Thermal correlation of the spin-½ XYZ model on the CdSO₄ net with two types of bond at T = 16

The infinite CdSO₄ net has sites A and B in each cell (x,y,z). With a bare letter meaning cell 0, the bonds of type 1 are the translates of A–A(0,1,0), A–B and A–B(0,0,−1); those of type 2 are the translates of B–B(1,0,0). Each site has Pauli matrices X, Y, Z, and H is the sum of −XᵢXⱼ − 2 YᵢYⱼ − 3 ZᵢZⱼ over bonds of type 1 and −(1/2) XᵢXⱼ − YᵢYⱼ − (3/2) ZᵢZⱼ over bonds of type 2. Bound ⟨Z₁Z₂⟩, where spin 1 is on A and spin 2 is on A(0,1,0), in any equilibrium state at temperature T = 16 that has all of H's symmetries.

Bounds are rounded outwards (lower ones down, upper ones up), unless marked "about". Gaps come from the printed numbers.

In equilibrium no local operator a can lower the free energy, which gives the energy–entropy balance ⟨a†[H,a]⟩/T ≥ ⟨a†a⟩ ln(⟨a†a⟩/⟨aa†⟩). The right side is convex, and so at least its tangent (1 + t)⟨a†a⟩ − c⟨aa†⟩ whenever c ≥ eᵗ.

Number the nearby sites 3 = A(0,−1,0), 4 = B, 5 = B(0,0,−1), 6 = A(0,2,0), 7 = B(0,1,0), 8 = B(0,1,−1). Then [H, X₁] = 4iZ₁Y₂ + 4iZ₁Y₃ − 6iY₁Z₂ − 6iY₁Z₃ + 4iZ₁Y₄ − 6iY₁Z₄ + 4iZ₁Y₅ − 6iY₁Z₅ and [H, Z₁] = 2iY₁X₂ + 2iY₁X₃ − 4iX₁Y₂ − 4iX₁Y₃ + 2iY₁X₄ − 4iX₁Y₄ + 2iY₁X₅ − 4iX₁Y₅, and so on. Symmetry, with complex conjugation, reduces the averages needed below to m₁ = ⟨Z₁Z₂⟩, m₂ = ⟨X₁X₂⟩, m₃ = ⟨Y₁Y₂⟩, m₄ = ⟨Y₁Y₄⟩, m₅ = ⟨Z₁Z₄⟩, m₆ = ⟨Y₂Y₃⟩, m₇ = ⟨Y₂Y₄⟩, m₈ = ⟨Z₂Z₃⟩, m₉ = ⟨Z₂Z₄⟩, m₁₀ = ⟨X₁X₄⟩, m₁₁ = ⟨X₂X₃⟩ and m₁₂ = ⟨X₂X₄⟩. Each inequality is scaled to whole numbers.

For a lower bound:
a = −iY₂ + X₁Z₂ + iY₁ − Z₁X₂ has ⟨a†a⟩ = 4 − 4m₁ − 4m₂ − 4m₃, ⟨aa†⟩ = 4 + 4m₁ + 4m₂ − 4m₃ and ⟨a†[H,a]⟩ = −32 + 56m₁ + 40m₂ + 48m₃ + 32m₄ + 48m₅ − 16m₆ − 32m₇ − 24m₈ − 48m₉ + 16m₁₀ − 8m₁₁ − 16m₁₂, and with t = 1/2, c = 5/3 gives −8 + 97m₁ + 91m₂ + 14m₃ + 12m₄ + 18m₅ − 6m₆ − 12m₇ − 9m₈ − 18m₉ + 6m₁₀ − 3m₁₁ − 6m₁₂ ≥ 0.
a = X₂ + X₁ + iY₁Z₂ + iZ₁Y₂ has ⟨a†a⟩ = 4 − 4m₁ + 4m₂ + 4m₃, ⟨aa†⟩ = 4 + 4m₁ + 4m₂ − 4m₃ and ⟨a†[H,a]⟩ = −8 + 32m₁ + 8m₃ + 32m₄ + 48m₅ + 16m₆ + 32m₇ − 24m₈ − 48m₉ + 16m₁₀ + 8m₁₁ + 16m₁₂, and with t = 1, c = 11/4 gives 5 + 42m₁ + 6m₂ − 37m₃ + 4m₄ + 6m₅ + 2m₆ + 4m₇ − 3m₈ − 6m₉ + 2m₁₀ + m₁₁ + 2m₁₂ ≥ 0.
a = −iY₂ − X₁Z₂ − iY₁ − Z₁X₂ has ⟨a†a⟩ = 4 − 4m₁ + 4m₂ + 4m₃, ⟨aa†⟩ = 4 + 4m₁ − 4m₂ + 4m₃ and ⟨a†[H,a]⟩ = −16 + 40m₁ − 8m₂ + 32m₄ + 48m₅ + 16m₆ + 32m₇ − 24m₈ − 48m₉ + 16m₁₀ + 8m₁₁ + 16m₁₂, and with t = 1, c = 11/4 gives 4 + 43m₁ − 39m₂ + 6m₃ + 4m₄ + 6m₅ + 2m₆ + 4m₇ − 3m₈ − 6m₉ + 2m₁₀ + m₁₁ + 2m₁₂ ≥ 0.
The positive operator (1 − X₁X₄)(1 − Y₁Y₄) gives 1 − m₄ − m₅ − m₁₀ ≥ 0.
The positive operator (1 + Z₂Z₃)(1 + Z₁Z₃) gives 1 + 2m₁ + m₈ ≥ 0.
Added with weights 5, 4, 12, 62, 93, these make 183 + 1355m₁ + 11m₂ − 6m₃ + 62m₄ + 124m₅ + 2m₆ + 4m₇ − 186m₉ + m₁₁ + 2m₁₂ ≥ 0. As no m exceeds 1 in size, m₁ ≥ −581/1355, about −0.429.

For an upper bound:
a = X₂ + X₁ − iY₁Z₂ − iZ₁Y₂ has ⟨a†a⟩ = 4 + 4m₁ + 4m₂ − 4m₃, ⟨aa†⟩ = 4 − 4m₁ + 4m₂ + 4m₃ and ⟨a†[H,a]⟩ = 8 + 32m₁ + 16m₂ + 8m₃ + 32m₄ + 48m₅ − 16m₆ − 32m₇ + 24m₈ + 48m₉ + 16m₁₀ + 8m₁₁ + 16m₁₂, and with t = 3/2, c = 9/2 gives 17 − 52m₁ + 18m₂ + 57m₃ + 4m₄ + 6m₅ − 2m₆ − 4m₇ + 3m₈ + 6m₉ + 2m₁₀ + m₁₁ + 2m₁₂ ≥ 0.
a = −iY₂ + X₁Z₂ − iY₁ + Z₁X₂ has ⟨a†a⟩ = 4 + 4m₁ − 4m₂ + 4m₃, ⟨aa†⟩ = 4 − 4m₁ + 4m₂ + 4m₃ and ⟨a†[H,a]⟩ = 16 + 40m₁ − 8m₂ + 32m₃ + 32m₄ + 48m₅ + 16m₆ + 32m₇ + 24m₈ + 48m₉ + 16m₁₀ − 8m₁₁ − 16m₁₂, and with t = 3/2, c = 9/2 gives 18 − 51m₁ + 55m₂ + 20m₃ + 4m₄ + 6m₅ + 2m₆ + 4m₇ + 3m₈ + 6m₉ + 2m₁₀ − m₁₁ − 2m₁₂ ≥ 0.
a = X₂ − X₁ + iY₁Z₂ − iZ₁Y₂ has ⟨a†a⟩ = 4 + 4m₁ − 4m₂ + 4m₃, ⟨aa†⟩ = 4 − 4m₁ − 4m₂ − 4m₃ and ⟨a†[H,a]⟩ = 40 + 64m₁ − 32m₂ + 56m₃ + 32m₄ + 48m₅ + 16m₆ + 32m₇ + 24m₈ + 48m₉ + 16m₁₀ − 8m₁₁ − 16m₁₂, and with t = 2, c = 15/2 gives 41 − 76m₁ − 40m₂ − 77m₃ + 4m₄ + 6m₅ + 2m₆ + 4m₇ + 3m₈ + 6m₉ + 2m₁₀ − m₁₁ − 2m₁₂ ≥ 0.
The positive operator (1 − X₁X₄)(1 − Y₁Y₄) gives 1 − m₄ − m₅ − m₁₀ ≥ 0.
Added with weights 11, 3, 9, 44, these make 654 − 1409m₁ + 3m₂ − 6m₃ + 48m₄ + 94m₅ + 2m₆ + 4m₇ + 69m₈ + 138m₉ + 2m₁₀ − m₁₁ − 2m₁₂ ≥ 0. As no m exceeds 1 in size, m₁ ≤ 1023/1409, about 0.726.

Imposing this for every a on k connected sites, at 12 equally spaced t up to ±1.1, with stationarity and positive density matrices on k + 1 sites, is a semidefinite program. Gaps are relative to a 14-site cluster's uncertified 0.17.
k | shapes of k sites | unknown averages | m₁ ≥ | m₁ ≤ | gap | time
1 | 2 | 9 | −1.000 | 1.000 | 1176% | 0.1 s
2 | 3 | 27 | −0.093 | 0.538 | 371% | 0.3 s
3 | 6 | 339 | 0.020 | 0.403 | 225% | 12 s

At k = 3, the range is [−1.000, 1.000] without the balance inequalities, [−0.081, 0.999] with only the negative t, [0.017, 0.405] with only the positive t, and [0.016, 0.421] with four t up to ±0.9. Leaving out stationarity changes neither end by as much as 0.001. At other temperatures, with the t spaced to suit, it is [0.036, 0.058] at T = 64, [0.050, 0.145] at T = 32, [−0.124, 0.836] at T = 8 and [−0.343, 0.988] at T = 4.